Weighted cluster bounds for the ionic Hubbard model on a chain with triangles, hexagons and four sites per cell at n = 3/8

Spin-½ electrons move on an infinite one-dimensional lattice with sites A, B, C and D in each cell. Each cell's bonds, with the far end's cell offset in brackets, are of four types:
  α: A–B, A–C
  β: B–D, C–D(1)
  γ: B–C(1)
  δ: C–B(1)
Coordination numbers are 2 for A and D, and 4 for B and C.

  H = −Σ_bonds t T_ij + Σ_sites [U d_i + ε n_i],

with T_ij = Σ_σ (c†_iσ c_jσ + h.c.), n_i = n_i↑ + n_i↓ and d_i = n_i↑ n_i↓. Here t = 1 and U = 16; ε = 1 on A; ε = −1 on B, C and D. There are n = 3/8 electrons per site, or 3/2 per cell, and e is the ground-state energy per site. How well do clusters of 2 to 8 sites, and stars, bound e from below?

Bounds are rounded outwards (lower ones down, upper ones up), and levels are rounded down unless marked “about”. Unless stated otherwise, gaps and percentages come from the printed numbers.

Single bonds. Sharing each site's terms equally among its bonds writes H − μ Σ n_i, with μ = −3, as a sum of two-site operators h.
  α, 2 per cell (1 = A, 2 = B): h = −T_12 + 8 d_1 + 4 d_2 + 2 n_1 + 0.5 n_2. With N = 0 to 4 electrons the lowest levels are 0, 0, 1.6998, 9.75 − 0.25√137 ≥ 6.8238 and 17.
  β, 2 per cell (1 = B, 2 = D): h = −T_12 + 4 d_1 + 8 d_2 + 0.5 n_1 + n_2. The levels are 0, 0.75 − 0.25√17 ≥ −0.2808, 0.8056, 8.25 − 0.25√97 ≥ 5.7877 and 15.
  γ, 1 per cell (1 = B, 2 = C): h = −T_12 + 4(d_1 + d_2) + 0.5(n_1 + n_2). The levels are 0, −0.5, 3 − 2√2 ≥ 0.1715, 4.5 and 10.
  δ, 1 per cell (1 = C, 2 = B): the same h as γ.
A cell has ⟨Σ n_i⟩ = 1.5, so e ≥ [2 × (0) + 2 × (−0.2808) − 0.5 − 0.5 − 3 × 1.5]/4 = −1.5154.

Stars. Give each site its own terms, with μ = −1.5, and half of each of its bonds. Its neighbours then enter through a single orbital 2, with hopping ½√(Σt²).
  A: Σt² = 2 × 1², so h = −√0.5 T_12 + 16 d_1 + 2.5 n_1, with lowest levels 0, 1.25 − 0.25√33 ≥ −0.1862, −0.3560, 11.75 − 2.25√17 ≥ 2.4730 and 21 for N = 0 to 4.
  B and C: Σt² = 4 × 1², so h = −T_12 + 16 d_1 + 0.5 n_1, with lowest levels 0, 0.25 − 0.25√17 ≥ −0.7808, −1.2325, 8.75 − 0.25√1105 ≥ 0.4396 and 17 for N = 0 to 4.
  D: Σt² = 2 × 1², so h = −√0.5 T_12 + 16 d_1 + 0.5 n_1, with lowest levels 0, −0.5, −0.8025, 8.75 − 0.25√1097 ≥ 0.4697 and 17 for N = 0 to 4.
So e ≥ [−0.3560 + 2 × (−1.2325) − 0.8025 − 1.5 × 1.5]/4 ≥ −1.4684.

Upper bounds come from trial states. Uncorrelated sites, filled at random so as to minimize just the on-site terms, have energy −0.375. A Hartree–Fock state (local spins up to 0.26, a net spin of 0.19 per site) gives e ≤ −0.9720. Matrix-product states of bond dimension 16, 40 and 100 give e ≤ −1.0768, −1.0902 and −1.0968. A gap is the distance from a lower bound to −1.0968, relative to the energy −0.375 + 1.0968 = 0.7218 gained over the uncorrelated sites.

Anderson's clusters. Averaging a ground state over the lattice's symmetries keeps its energy and gives equivalent terms equal means. The equivalent sites are B ~ C. So if a cluster operator h has the same total coefficient, for each type of term, as one cell of H − μ Σ n_i, then 4e − 1.5μ = ⟨h⟩, which is at least the lowest level λ of h over all sectors of particle number and Sᶻ. Each bound has its own best μ, and a cluster's means refer to a mixture of the lowest states of h with the right density. Several clusters (I, II, …) may share h, and then their λ add. In equal sharing, each of them counts once for every symmetric copy that it has per cell. The table gives the lower bound on e when each total is shared equally, and when the shares are optimized. Sites are named by position, so B1 is site B of cell 1.
row | sites | shape | bonds | largest sector | equal weights | optimized | gap | seconds
(a) | C0 B1 D1; A0 B0 C1 | triangle; path | 2β 1δ; 1α 1γ | 9 | −1.4031 | −1.3244 | 32% | 0.1
(b) | A0 C0 B1 D1; B0 C1 B2 D2 | triangle, one dangling site; triangle, one dangling site | 1α 2β 1δ; 2β 1γ 1δ | 36 | −1.3214 | −1.2833 | 26% | 0.2
(c) | B0 A1 C1 B2 D2 | triangle, two dangling sites | 1α 2β 1γ 1δ | 100 | −1.3214 | −1.2661 | 23% | 0.1
(d) | A0 B0 C0 B1 C1 D1 | triangle, three dangling sites | 2α 2β 1γ 1δ | 400 | −1.2957 | −1.2727 | 24% | 0.4
(e) | B0 A1 B1 C1 B2 D2 | triangle, three dangling sites | 2α 2β 1γ 1δ | 400 | −1.2805 | −1.2242 | 18% | 0.3
(f) | A0 B0 C0 A1 B1 C1 D1 | triangle, 6-ring | 4α 2β 1γ 1δ | 1225 | −1.2819 | −1.2604 | 23% | 0.6
(g) | B0 A1 C1 A2 B2 D2 C3 | triangle, four dangling sites | 2α 2β 2γ 1δ | 1225 | −1.2622 | −1.2000 | 14% | 0.7
(h) | C0 A1 B1 D1 A2 C2 B3 D3 | two triangles, two dangling sites | 2α 4β 1γ 2δ | 4900 | −1.2176 | −1.1832 | 12% | 8
With equal weights (f) loses to some smaller cluster. Optimized, (g) with 7 sites beats every equal-weight row. At equal size, optimized (g) beats (f) despite having fewer bonds.

Number the sites as listed, from 1. Row (a) has bonds β 13 23, δ 12 in I and α 12, γ 23 in II. Its optimized weights, at μ = −1.84, round to
  h on I = −2(T_13 + T_23)/2 − T_12 + 22.42(d_1 + d_2)/2 + 16 d_3 + 0.78(n_1 + n_2)/2 + 0.84 n_3.
  h on II = −2 T_12 − T_23 + 16 d_1 + 5.39 d_2 + 4.19 d_3 + 2.84 n_1 + 0.94 n_2 − 0.04 n_3.
With 0, 1, 2, … electrons the lowest levels are about 0.00, −1.474, −1.475, 1.14, 11.91, 24.51, 41.66 on I; 0.00, −1.063, −1.065, 1.49, 5.80, 13.91, 33.06 on II. The proved minima give e ≥ [−1.4750 − 1.0651 − 1.84 × 1.5]/4 ≥ −1.3251. A separate certificate, not shown, has less rounded coefficients, and its own minima over all particle numbers give −1.3244.

Row (c) has bonds α 23, β 35 45, γ 13, δ 34. Its optimized weights, at μ = −1.72, round to
  h = −2 T_23 − 1.58 T_35 − 0.42 T_45 − T_13 − T_34 + 16 d_2 + 4.2 d_1 + 21.35 d_3 + 6.45 d_4 + 16 d_5 + 2.72 n_2 − 0.02 n_1 + 1.36 n_3 + 0.1 n_4 + 0.72 n_5.
The levels are about 0.00, −1.86, −2.484, −2.09, −0.43, 3.09, 7.68, 14.44, 30.85, 49.84, 73.76. The proved minimum gives e ≥ [−2.4841 − 1.72 × 1.5]/4 ≥ −1.2661.

Row (e) has bonds α 23 24, β 46 56, γ 14, δ 45. Its optimized weights, at μ = −1.68, round to
  h = −0.78 T_23 − 1.22 T_24 − 1.52 T_46 − 0.48 T_56 − T_14 − T_45 + 16 d_2 + 4.26 d_1 + 0.31 d_3 + 20.3 d_4 + 7.13 d_5 + 16 d_6 + 2.68 n_2 + 0.04 n_1 + 0.19 n_3 + 0.98 n_4 + 0.15 n_5 + 0.68 n_6.
The levels are about 0.00, −1.78, −2.377, −2.377, −2.12, −1.61, 0.46, 3.92, 8.54, 16.00, 32.48, 51.21, 73.44. The proved minimum gives e ≥ [−2.3768 − 1.68 × 1.5]/4 = −1.2242.

Row (g) has bonds α 23 45, β 36 56, γ 13 57, δ 35. In its certificate, at μ = −1.7, h is the sum over rows of the coefficient times the average of the operators.
operators | equal share | mean at equal shares (uncertified) | optimized coefficient, rounded
d_i on B and C, total 32:
  d_1, d_7 | 1/2 | 0.0004 | 3.36
  d_3, d_5 | 1/2 | 0.02 | 28.64
n_i on B and C, total 1.4:
  n_1, n_7 | 1/2 | 0.32 | 0.02
  n_3, n_5 | 1/2 | 0.61 | 1.38
The terms that leave no choice add −2(T_23 + T_45)/2 − 2(T_36 + T_56)/2 − (T_13 + T_57)/2 − T_35 + 16(d_2 + d_4)/2 + 16 d_6 + 2.7(n_2 + n_4)/2 + 0.7 n_6.
The levels are about 0.00, −1.65, −2.250, −2.250, −2.00, −0.93, 0.62, 2.26, 4.20, 7.12, 16.44, 26.08, 40.10, 56.27, 73.60. The proved minimum gives e ≥ [−2.2502 − 1.7 × 1.5]/4 ≥ −1.2001. A separate certificate with less rounded coefficients gives −1.2000. Equal weights let ⟨n_3⟩ exceed ⟨n_1⟩ by 0.29, and the optimum brings both to about 0.50.

Reweighting (g) gains 0.0622, or 38% of its gap at equal weights. By the unrounded bounds of separate runs, reweighting only d_i gives 66% of that gain and only n_i gives 60%.

The gap 0.1032 of (g) splits among the terms of H by the difference of their uncertified means:
term | coefficient per site | mean in the bound | in the best trial state | part of the gap
T_ij on α bonds | −0.5 | 0.4421 | 0.2894 | 0.076
T_ij on β bonds | −0.5 | 0.7408 | 0.7330 | 0.004
T_ij on γ bonds | −0.25 | 0.6519 | 0.5218 | 0.033
T_ij on δ bonds | −0.25 | 0.7486 | 0.6957 | 0.013
d_i on B and C | 8 | 0.0066 | 0.0053 | −0.010
n_i on A | 0.25 | 0.1065 | 0.0817 | −0.006
n_i on D | −0.25 | 0.3909 | 0.4174 | −0.007
Three smaller terms, not listed, make up 0.0001.

Result: −1.1832 ≤ e ≤ −1.0968, a gap of 12%. The lower bound comes from row (h), by a separate certificate that is not shown. The best mean-field energy found, −0.9720, is too high by 0.1248 to 0.2112.